Moments of a positive wave function for a sextic potential in three dimensions

(a) A particle in three dimensions has H = −∇² + V with V = r⁶ + 4r⁴ − 6r² (ħ²/2m = 1). E₀ is its lowest energy. Enclose E₀ by the method of Handy and Bessis, with no trial state.
(b) E₀ is its lowest energy with angular momentum ℓ = 1. The rest is as in (a).
(c) E₀ is its lowest energy with angular momentum ℓ = 2. The rest is as in (a).

Bounds are rounded outwards (lower ones down, upper ones up). Gaps and percentages come from the rounded numbers as printed.

(a) The ground state has no node, so work among radial states. Here ∇²ψ = ψ″ + 2ψ′/r, with weight r².

The lowest eigenfunction ψ is positive, so μₙ = (r²ⁿ e^(−r⁴/4 − r²), ψ) are moments of a positive measure; set μ₀ = 1. Moving H onto the test function gives Eμₙ = (H(r²ⁿ e^(−r⁴/4 − r²)), ψ), which fixes each next moment.

Eμ₀ = 6μ₀ − 5μ₁ gives μ₁ = (6 − E)/5. Now μ₁ ≥ 0, that is E ≤ 6.

Eμ₁ = −6μ₀ + 14μ₁ − μ₂ gives μ₂ = (E² − 20E + 54)/5. By Cauchy–Schwarz, μ₀μ₂ − μ₁² ≥ 0, that is 2E² − 44E + 117 ≥ 0. Its real zeros are near 3.09431 and 18.9. It is negative on [3.095, 6], so E₀ < 3.095.

Eμ₂ = −20μ₁ + 22μ₂ + 3μ₃ gives μ₃ = (E³ − 42E² + 474E − 1068)/15. By Cauchy–Schwarz, μ₁μ₃ − μ₂² ≥ 0, that is −2E⁴ + 84E³ − 1125E² + 5196E − 7578 ≥ 0. Its real zeros are near 3.018396, 4.20, 15.5 and 19.3. It is negative for E ≤ 3.0183, so E₀ > 3.0183.

Eμ₃ = −42μ₂ + 30μ₃ + 7μ₄ gives μ₄ = (E⁴ − 72E³ + 1860E² − 17808E + 38844)/105. By Cauchy–Schwarz, μ₂μ₄ − μ₃² ≥ 0, that is −2E⁶ + 156E⁵ − 4461E⁴ + 58488E³ − 357192E² + 935856E − 845820 ≥ 0. Its real zeros are near 2.02, 3.025862, 7.63, 15.4, 19.1 and 30.8. It is negative on [3.0259, 3.095], so E₀ < 3.0259.

Eμ₄ = −72μ₃ + 38μ₄ + 11μ₅ gives μ₅ = (E⁵ − 110E⁴ + 5100E³ − 109656E² + 954444E − 2014344)/1155. It must be positive. Its real zeros are near 3.021086, 15.3 and 26.5. It is negative on [3.0183, 3.021], so E₀ > 3.021.

So 3.0210 ≤ E₀ ≤ 3.0259, a gap of 0.099% of the zero-point energy (4.97). Numerically (uncertified) E₀ ≈ 3.02473. On the same scale the lower bounds 3.0183 and 3.0210 miss it by 0.13% and 0.075%, and the upper bounds 6.0000, 3.0950 and 3.0259 by 60%, 1.4% and 0.024%.

(b) Writing ψ = rYf(r), with Y a spherical harmonic, makes f a radial function in 5 dimensions, with ∇²f = f″ + 4f′/r and weight r⁴.

The lowest eigenfunction f is positive, so μₙ = (r²ⁿ e^(−r⁴/4 − r²), f) are moments of a positive measure; set μ₀ = 1. Moving H onto the test function gives Eμₙ = (H(r²ⁿ e^(−r⁴/4 − r²)), f), which fixes each next moment.

Eμ₀ = 10μ₀ − 3μ₁ gives μ₁ = (10 − E)/3. Now μ₁ ≥ 0, that is E ≤ 10.

Eμ₁ = −10μ₀ + 18μ₁ + μ₂ gives μ₂ = (−E² + 28E − 150)/3. By Cauchy–Schwarz, μ₀μ₂ − μ₁² ≥ 0, that is −2E² + 52E − 275 ≥ 0. Its real zeros are near 7.38751 and 18.6. It is negative for E ≤ 7.387, so E₀ > 7.387.

Eμ₂ = −28μ₁ + 26μ₂ + 5μ₃ gives μ₃ = (−E³ + 54E² − 906E + 4180)/15. By Cauchy–Schwarz, μ₁μ₃ − μ₂² ≥ 0, that is −2E⁴ + 108E³ − 1987E² + 14380E − 35350 ≥ 0. Its real zeros are near 5.77, 7.438681, 18.3 and 22.4. It is negative on [7.4387, 10], so E₀ < 7.4387.

So 7.3870 ≤ E₀ ≤ 7.4387, a gap of 0.55% of the height above the bottom of the well (9.38). Numerically (uncertified) E₀ ≈ 7.43108. On the same scale the lower bound misses it by 0.47%, and the upper bounds 10.0000 and 7.4387 by 27% and 0.081%.

(c) Writing ψ = r²Yf(r), with Y a spherical harmonic, makes f a radial function in 7 dimensions, with ∇²f = f″ + 6f′/r and weight r⁶.

Eμ₀ = 14μ₀ − μ₁ gives μ₁ = 14 − E. Now μ₁ ≥ 0, that is E ≤ 14.

Eμ₁ = −14μ₀ + 22μ₁ + 3μ₂ gives μ₂ = (−E² + 36E − 294)/3. By Cauchy–Schwarz, μ₀μ₂ − μ₁² ≥ 0, that is −2E² + 60E − 441 ≥ 0. Its real zeros are near 12.87868 and 17.1. It is negative for E ≤ 12.878, so E₀ > 12.878.

Eμ₂ = −36μ₁ + 30μ₂ + 7μ₃ gives μ₃ = (−E³ + 66E² − 1482E + 10332)/21. By Cauchy–Schwarz, μ₁μ₃ − μ₂² ≥ 0, that is −2E⁴ + 132E³ − 2985E² + 27468E − 85554 ≥ 0. Its real zeros are near 6.65, 12.93398, 16.8 and 29.6. It is negative on [12.934, 14], so E₀ < 12.934.

So 12.878 ≤ E₀ ≤ 12.934, a gap of 0.38% of the height above the bottom of the well (14.9). Numerically (uncertified) E₀ ≈ 12.9219. On the same scale the lower bound misses it by 0.29%, and the upper bounds 14.000 and 12.934 by 7.2% and 0.081%.